Moment hierarchy for the spin-1/2 Heisenberg model on the maple-leaf lattice with the diameters of its hexagons, J = (1, 0.5, 0.5, 0.4)

Spins 1/2 sit on the infinite maple-leaf lattice with the diameters of its hexagons. Its 2D cell has six sites (A1 to A6), and A4(1,1) is A4 shifted by (1,1) cells. Each cell's 18 bonds form four symmetry classes:
class 1, J₁ = 1: A1–A3, A1–A6, A2–A4, A2–A5, A3–A6, A4–A5 (making triangles)
class 2, J₂ = 0.5: A1–A2, A3–A4(1,1), A5–A6(0,−1) (making dimers)
class 3, J₃ = 0.5: A1–A4(1,1), A1–A5, A2–A3(−1,−1), A2–A6, A3–A5(0,1), A4–A6(0,−1) (making hexagons)
class 4, J₄ = 0.4: A1–A2(1,0), A3–A4(1,2), A5–A6(1,0) (diameters, making dimers)
H = Σ J Sᵢ·Sⱼ counts each bond once, with ħ = 1. Bound the ground-state energy per site, e.

Bounds and proved ranges are rounded outwards (lower ends down, upper ends up), and a tiny safety margin can shift even round values. Gaps and percentages come from the printed numbers.

Let c₁, c₂, c₃, c₄ be the means of ⟨S·S⟩ over each class. Then e = c₁ + 0.25 c₂ + 0.5 c₃ + 0.2 c₄. Squares give a first bound. Their four-spin terms cancel by S×S = iS, and an unbonded pair is given its extreme S·S.
Let S be A1's spin, and L₁ the sum over A3, A6, L₂ the spin of A2, L₃ the sum over A4(1,1), A5 and L₄ the spin of A2(1,0). For U = −2.2 S − 0.5 L₁ − 0.2 L₂ − 0.3 L₃ − 0.2 L₄ + iS×(L₁ + 0.4 L₂ + 0.5 L₃ + 0.4 L₄) and V = 1.1 + S·(L₁ + 0.4 L₂ + 0.5 L₃ + 0.4 L₄),
  0 ≤ U†·U + V² = 4.84 + 6.8 S·L₁ + 3.2 S·L₂ + 4.07 S·L₃ + 3.2 S·L₄ + L₁² + 0.8 L₁·L₂ + 1.05 L₁·L₃ + 0.8 L₁·L₄ + 0.16 L₂² + 0.42 L₂·L₃ + 0.32 L₂·L₄ + 0.2775 L₃² + 0.42 L₃·L₄ + 0.16 L₄².
On average S·L₁ = 2c₁, S·L₂ = c₂, S·L₃ = 2c₃, S·L₄ = c₄, L₁² = 1.5 + 2c₁, L₁·L₂ ≤ 0.25 + c₃, L₁·L₃ ≤ 0.75 + c₂, L₁·L₄ ≤ 0.5, L₂² = 0.75, L₂·L₃ ≤ 0.25 + c₁, L₂·L₄ ≤ 0.25, L₃² ≤ 2, L₃·L₄ ≤ 0.5 and L₄² = 0.75, so 16.02 c₁ + 4.25 c₂ + 8.94 c₃ + 3.2 c₄ ≥ −8.9175.
Multiplying by 0.06242 gives e ≥ −0.55664 + R, with the remainder R = 0.00004 c₁ − 0.01529 c₂ − 0.05804 c₃ + 0.00026 c₄ (rounded away from zero). Since c₁ ≥ −3/4, c₂ ≤ 1/4, c₃ ≤ 1/4 and c₄ ≥ −3/4, R ≥ −0.01856. So e ≥ −0.5752.

Any state bounds e from above. These repeat a unit along the given cell vectors, perhaps with commuting or disjoint gates on top, so that interval arithmetic can evaluate them on the infinite lattice.
optimized unit | repeated by | e ≤
18 unentangled spins | (1,2) (1,−1) | −0.2786
18 spins with 54 commuting gates exp(−iθSᶻSᶻ), one a bond, in local axes | (1,2) (1,−1) | −0.3729
one 12-site and one 6-site cluster | (1,2) (1,−1) | −0.3660
one 12-site and one 6-site cluster joined by three 4-site and two 3-site gates | (1,2) (1,−1) | −0.3804

The matrix ⟨P†Q⟩ over any list of operators is positive semidefinite in every state. A ground state averaged over symmetries keeps its energy, so entries can be equated under translations and 6 point operations, and many vanish or coincide by spin symmetries and time reversal. Optimizing over the remaining entries, or moments, is a semidefinite program, whose dual certificate is verified in interval arithmetic. The list is centred on A1, with 1 included, and reach is the sum of an operator's sites' distances from the centre, in bonds. For example, with A1, A3, A2 as sites 0 to 2, the matrix's real part, summed over components, includes
P \ Q | S₀ | S₁ | S₂ | iS₀×S₁ | iS₀×S₂
S₀ | 3/4 | c₁ | c₂ | −c₁ | −c₂
S₁ | c₁ | 3/4 | ⟨S₁·S₂⟩ | c₁ | 0
S₂ | c₂ | ⟨S₁·S₂⟩ | 3/4 | 0 | c₂
iS₀×S₁ | −c₁ | c₁ | 0 | 3/8 − (1/2)c₁ | (1/2)⟨S₁·S₂⟩
iS₀×S₂ | −c₂ | 0 | c₂ | (1/2)⟨S₁·S₂⟩ | 3/8 − (1/2)c₂

rung | operators added (how many) | moments | e ≥ | relative gap to −0.3804 | uncertified c₁, c₂, c₃, c₄ | seconds
1 | Sᵢ to reach 1 (7) | 12 | −0.8442 | 122% | −0.37, 0.04, −0.66, −0.74 | <0.1
2 | Sᵢ to reach 2 (22) | 48 | −0.8359 | 120% | −0.38, 0.12, −0.70, −0.70 | <0.1
3 | Sᵢ·Sⱼ on bonds to reach 2 (10) | 65 | −0.5764 | 52% | −0.25, −0.04, −0.44, −0.49 | <0.1
4 | Sᵢ×Sⱼ on bonds to reach 3 (32) | 365 | −0.4609 | 21% | −0.25, −0.03, −0.29, −0.30 | <0.1
5 | rank-2 SᵢSⱼ on bonds to reach 2 (10) | 365 | −0.4608 | 21% | −0.25, −0.03, −0.29, −0.30 | <0.1
6 | products of spins two steps apart to reach 2 (78) | 1173 | −0.4504 | 18% | −0.24, −0.05, −0.28, −0.29 | 0.8
7 | three-spin products to reach 2 (60) | 1173 | −0.4393 | 15% | −0.23, −0.04, −0.29, −0.30 | 1
8 | Sᵢ to reach 3 (47); Sᵢ·Sⱼ on bonds to reach 4 (46); Sᵢ×Sⱼ on bonds to reach 4 (46); rank-2 SᵢSⱼ on bonds to reach 4 (46); three-spin products to reach 3 (160) | 4105 | −0.4306 | 13% | −0.22, −0.03, −0.28, −0.28 | 21
Rank 2 is the symmetric traceless part of the tensor product, and pairs two steps apart get all three products. Three-spin products live on connected triples, as Sᵢ(Sⱼ·Sₖ) and Sᵢ·(Sⱼ×Sₖ). The levels of a three-arm star require 2c₃ + c₄ ≥ −1.25, but rungs 1, 2 and 3 have −2.06, −2.10 and −1.37. Rung 4 has −0.88.

Starting from rung 7's −0.4393, each group of operators is either dropped or extended by one shell, and the extensions' gains were used to choose rung 8:
operators | e ≥ if dropped | next reach (how many) | moments | e ≥ if extended
Sᵢ | −0.4490 | 3 (47) | 1895 | −0.4377
Sᵢ·Sⱼ on bonds | −0.4393 | 3 (32) | 1452 | −0.4387
Sᵢ×Sⱼ on bonds | −0.4495 | 4 (46) | 1687 | −0.4386
rank-2 SᵢSⱼ on bonds | −0.4393 | 3 (32) | 1452 | −0.4393
products of spins two steps apart | −0.4449 | 3 (162) | 2506 | −0.4373
three-spin products | −0.4504 | 3 (160) | 2078 | −0.4327
Dropping three-spin products costs most, 0.0111 or 19% of that rung's gap. Of the extensions that were run, that of three-spin products gains most, 0.0066 or 11% of that rung's gap. Adding Sᵢ·Sⱼ on bonds gained 0.2595 at first, but none of that is lost by dropping them now.

Rung 8 raises the −0.5752 worked out above to −0.4306, with a separate certificate that isn't printed. So −0.4306 ≤ e ≤ −0.3804, which is 0.1018 to 0.1520 below the unentangled state's −0.2786. Diagonalizing 18 sites with periods (1,2) (1,−1) gives an uncertified −0.4250. Minimizing and maximizing a mean under rung 7 and e ≤ −0.3804 bounds it too.
symmetry-averaged mean | rung 8, uncertified | best trial state | proved range
c₁ | −0.224 | −0.216 | −0.251 to −0.100
c₂ | −0.035 | 0.017 | −0.411 to 0.206
c₃ | −0.283 | −0.269 | not run
c₄ | −0.284 | −0.173 | −0.568 to 0.069
S·S on A1–A4 (2 steps) | 0.146 | not run | −0.122 to 0.245
S·S on A1–A3(0,−1) (2 steps) | 0.174 | not run | ≥ −0.087
S·S on A1–A1(0,1) (3 steps) | −0.125 | not run | ≥ −0.442
S·S on A1–A2(0,1) (3 steps) | −0.113 | not run | not run
S·S on A1–A6(0,1) (4 steps) | 0.140 | not run | not run

At other values of the spin S, rung 7 and a state with commuting gates, its repeating unit and angles chosen afresh for each row, give these bounds, beside the rung's uncertified means, all divided by S²:
S | e/S² ≥ | e/S² ≤ | relative gap | c₁ | c₂ | c₃ | c₄ | S·S on A1–A4
1 | −1.4345 | −1.2993 | 10% | −0.73 | 0.05 | −1.01 | −1.04 | 0.67
3/2 | −1.3216 | −1.2367 | 6.9% | −0.65 | 0.10 | −1.00 | −1.01 | 0.71
2 | −1.2669 | −1.2057 | 5.1% | −0.61 | 0.12 | −0.98 | −0.99 | 0.72
5/2 | −1.2349 | −1.1873 | 4.0% | −0.58 | 0.13 | −0.98 | −0.98 | 0.73
3 | −1.2139 | −1.1750 | 3.3% | −0.57 | 0.14 | −0.97 | −0.97 | 0.74